A quadrilateral in the magnetic field B = 4

The vertices are (0, 0), (4, 0), (3, 2) and (0, 1). Bound the lowest eigenvalue λ₁ of the continuum (−i∇ − A)², with curl A = B and hard walls.

Bounds, including that on |A|, are rounded outwards (lower ones down, upper ones up). Percentages come from the printed bounds.

The flux is 4×5.5/2π = 3.50 quanta. Take A = B(−0.7y + 0.6, 0.3x − 0.6).

corner | A/B | squared
(0, 0) | (0.6, −0.6) | 0.72
(4, 0) | (0.6, 0.6) | 0.72
(3, 2) | (−0.8, 0.3) | 0.73
(0, 1) | (−0.1, −0.6) | 0.37

So |A| ≤ 0.855B, and by the triangle inequality no √λₙ moves faster than 0.855 per unit of B. If the bound so carried for level n exceeds Ritz value n − 1, Lehmann–Goerisch restores tight lower bounds below n. Each step thus spends at least one level. At B = 0, where Lehmann–Goerisch starts the chain from Liu's bound on a higher level, 4.7255 ≤ λ₁ ≤ 4.7256. Each row carries one bound to the next field, checks it against the Ritz value below it, and encloses λ₁ there.

at the old B | new B | carried bound | Ritz | λ₁
λ₂₃ ≥ 65.88 | 0.02 | (√65.88 − 0.0171)² ≥ 65.60 | λ₂₂ ≤ 64.21 | 4.725 to 4.726
λ₂₂ ≥ 63.17 | 0.12 | (√63.17 − 0.0855)² ≥ 61.81 | λ₂₁ ≤ 59.96 | 4.726 to 4.727
λ₂₀ ≥ 59.00 | 0.36 | (√59.00 − 0.2052)² ≥ 55.88 | λ₁₉ ≤ 55.37 | 4.734 to 4.735
λ₁₉ ≥ 54.88 | 0.42 | (√54.88 − 0.0513)² ≥ 54.12 | λ₁₈ ≤ 53.27 | 4.737 to 4.738
λ₁₈ ≥ 52.81 | 0.58 | (√52.81 − 0.1368)² ≥ 50.84 | λ₁₇ ≤ 49.73 | 4.747 to 4.748
λ₁₇ ≥ 49.28 | 0.6 | (√49.28 − 0.0171)² ≥ 49.04 | λ₁₆ ≤ 48.52 | 4.749 to 4.750
λ₁₆ ≥ 47.75 | 0.82 | (√47.75 − 0.1881)² ≥ 45.18 | λ₁₅ ≤ 44.65 | 4.770 to 4.771
λ₁₄ ≥ 43.67 | 1.16 | (√43.67 − 0.2907)² ≥ 39.91 | λ₁₃ ≤ 39.72 | 4.815 to 4.816
λ₁₃ ≥ 39.33 | 1.38 | (√39.33 − 0.1881)² ≥ 37.00 | λ₁₂ ≤ 36.81 | 4.852 to 4.853
λ₁₂ ≥ 36.59 | 1.56 | (√36.59 − 0.1539)² ≥ 34.75 | λ₁₁ ≤ 34.53 | 4.887 to 4.888
λ₁₁ ≥ 34.42 | 1.9 | (√34.42 − 0.2907)² ≥ 31.09 | λ₁₀ ≤ 30.81 | 4.964 to 4.965
λ₁₀ ≥ 30.72 | 1.96 | (√30.72 − 0.0513)² ≥ 30.15 | λ₉ ≤ 30.00 | 4.980 to 4.981
λ₉ ≥ 29.88 | 2.34 | (√29.88 − 0.3249)² ≥ 26.43 | λ₈ ≤ 26.28 | 5.087 to 5.088
λ₈ ≥ 26.20 | 2.64 | (√26.20 − 0.2565)² ≥ 23.63 | λ₇ ≤ 23.49 | 5.184 to 5.185
λ₇ ≥ 23.45 | 3 | (√23.45 − 0.3078)² ≥ 20.56 | λ₆ ≤ 20.37 | 5.315 to 5.316
λ₆ ≥ 20.34 | 3.32 | (√20.34 − 0.2736)² ≥ 17.94 | λ₅ ≤ 17.75 | 5.444 to 5.445
λ₅ ≥ 17.73 | 3.72 | (√17.73 − 0.342)² ≥ 14.96 | λ₄ ≤ 14.82 | 5.623 to 5.624
λ₄ ≥ 14.80 | 4 | (√14.80 − 0.2394)² ≥ 13.01 | λ₃ ≤ 11.03 | 5.75861 to 5.75862

After 18 steps with 681 quintic functions (6.4 s), 5.75861 ≤ λ₁ ≤ 5.75862, a width of 0.00097% of the magnetic shift, which is about 5.75862 − 4.7255 = 1.03312. Also 8.049 ≤ λ₂ ≤ 8.050 and 11.02 ≤ λ₃ ≤ 11.03. The Landau bound λ₁ ≥ B reaches 69% of λ₁, and the diamagnetic bound, which is the field-free 4.7255, reaches 82%. Uncertified, the field-free state has the position covariance C ≈ [0.296, 0.0230; 0.0230, 0.0958], so its shift B² det C/tr C ≈ 1.14 in the best linear gauge is 1.10 times the true one.